Quantum bond vibrations in a C₁₈H₁₄⁻ skeleton with two five-membered rings and one eight-membered ring

In a Su–Schrieffer–Heeger model without Coulomb terms, 19 π electrons in all, each of spin ½, move on 18 carbon atoms, bonded along 1–2–3–4–5–6–7–8–9–10–11–12–13–6, 3–18–17–5, 9–16–15–14–10. The one-electron matrix h has −t on each of the 20 bonds, and each t is the coordinate of its own untruncated oscillator, with the potential (t − 1)²/κ and the quantum ω. In units of an unstrained bond's hopping, κ = 0.6 and ω = 0.05. Enclose the ground energy E, counted from the free oscillators' zero-point energy.

Bounds are rounded outwards (lower ones down, upper ones up), and both terms of a bond's energy are rounded so as to lower it. The tables' gaps come from the printed numbers.

At t = 1, det(x + h) = (x − 1)(x¹⁷ + x¹⁶ − 19x¹⁵ − 19x¹⁴ + 144x¹³ + 140x¹² − 560x¹¹ − 508x¹⁰ + 1203x⁹ + 953x⁸ − 1438x⁷ − 880x⁶ + 919x⁵ + 333x⁴ − 279x³ − 31x² + 23x + 1). The occupied Hückel levels are −2.368, −2.236, −1.812, −1.499, −1.265, −1.000, −0.688, −0.562, −0.425, 0.042, the last singly, which before rounding give −23.669. A Lewis structure that doubles 1–2, 3–4, 5–6, 7–8, 9–16, 10–11, 12–13, 14–15, at t = 1.6, gives E ≤ −8·2.6 = −20.8.

At any geometry the electrons' energy is at least −tr|X| + μ, with X = h − μ, and tr|X| ≤ tr(A + XA⁻¹X)/2 for every matrix A > 0. That is quadratic in the t's, so H lies above a set of softened harmonic oscillators. For μ = 0 and a diagonal A, each atom adds −A/2. A bond gains −ct², with c the mean of 1/A on its two atoms, and its ground energy is −c/(1 − κc) + (ω/2)(√(1 − κc) − 1).
A = 2.1, as in McClelland's bound, gives E ≥ −18·1.05 − 20(0.6667 + 0.0039) = −32.312. Better, take A = 1.5 on the one atom with one bond, 2 on the twelve atoms with two bonds and 2.4 on the five atoms with three bonds:
one bond of type 1–2: c = 7/12, 1 − κc = 13/20, energy −0.8975 − 0.0049
six bonds of type 2–2: c = 1/2, 1 − κc = 7/10, energy −0.7143 − 0.0041
eleven bonds of type 2–3: c = 11/24, 1 − κc = 29/40, energy −0.6322 − 0.0038
two bonds of type 3–3: c = 5/12, 1 − κc = 3/4, energy −0.5556 − 0.0034
So E ≥ −(1·1.5 + 12·2 + 5·2.4)/2 − 1·0.9024 − 6·0.7184 − 11·0.636 − 2·0.559 = −32.0768.

From above, relaxing the bonds to t = 1 + κp, with p the bond order, moves the levels to −3.17, −3.00, −2.44, −2.07, −1.78, −1.37, −0.94, −0.82, −0.63, 0.003, at an elastic cost of 4.397. From the unrounded levels, that determinant gives E ≤ −28.041, and mixing in states with one phonon and one electron–hole pair gives E ≤ −28.073 (50 ms). The tables give upper minus lower bound relative to the upper bound's gain over Hückel, here 4.404. The choice A = |X|, with μ at the Fermi level, makes the inequality exact at one geometry, but here μ lies on the half-filled level, so |X| is singular. The first two rows are worked above, and the last bound is a separate certificate with a full matrix A.
A | E ≥ | gap
a number | −32.312 | 96%
by number of bonds | −32.0768 | 91%
optimized (0.1 s) | −28.328 | 5.8%

The optimized A leaves frequencies of 0.14 to 0.86 times ω. Against the determinant it loses 0.287, 40% of that in the potential's minimum and 60% in zero-point energy, while the phonon admixture gains 0.032. Uncertified:
bonds | relaxed t | mean t in the lower bound
1–2 | 1.55 | 1.55
2–3 | 1.22 | 1.22
3–4 | 1.39 | 1.39
3–18, 5–17 | 1.32 | 1.32
4–5, 12–13 | 1.35 | 1.35
5–6, 6–7, 8–9 | 1.27 | 1.27
6–13 | 1.38 | 1.37
7–8 | 1.47 | 1.46
9–10 | 1.26 | 1.26
9–16 | 1.39 | 1.38
10–11 | 1.30 | 1.31
10–14 | 1.36 | 1.35
11–12 | 1.42 | 1.41
14–15 | 1.40 | 1.40
15–16 | 1.37 | 1.37
17–18 | 1.44 | 1.44

one change | range of relaxed t | E ≥, optimized A | E ≤ | gap
ω = 0.03 | as above | −28.258 | −28.060 | 4.5%
ω = 0.3 | as above | −29.059 | −28.207 | 19%
ω = 0.5 | as above | −29.561 | −28.293 | 27%
ω = 1 | as above | −30.688 | −28.460 | 47%
κ = 0.1 | 1.04 to 1.09 | −24.473 | −24.400 | 10%
κ = 0.2 | 1.08 to 1.18 | −25.247 | −25.133 | 7.8%
κ = 0.3 | 1.12 to 1.27 | −26.018 | −25.867 | 6.9%
κ = 1.2 | 1.39 to 2.13 | −33.016 | −32.514 | 5.7%
κ = 1.5 | 1.46 to 2.42 | −35.411 | −34.752 | 5.9%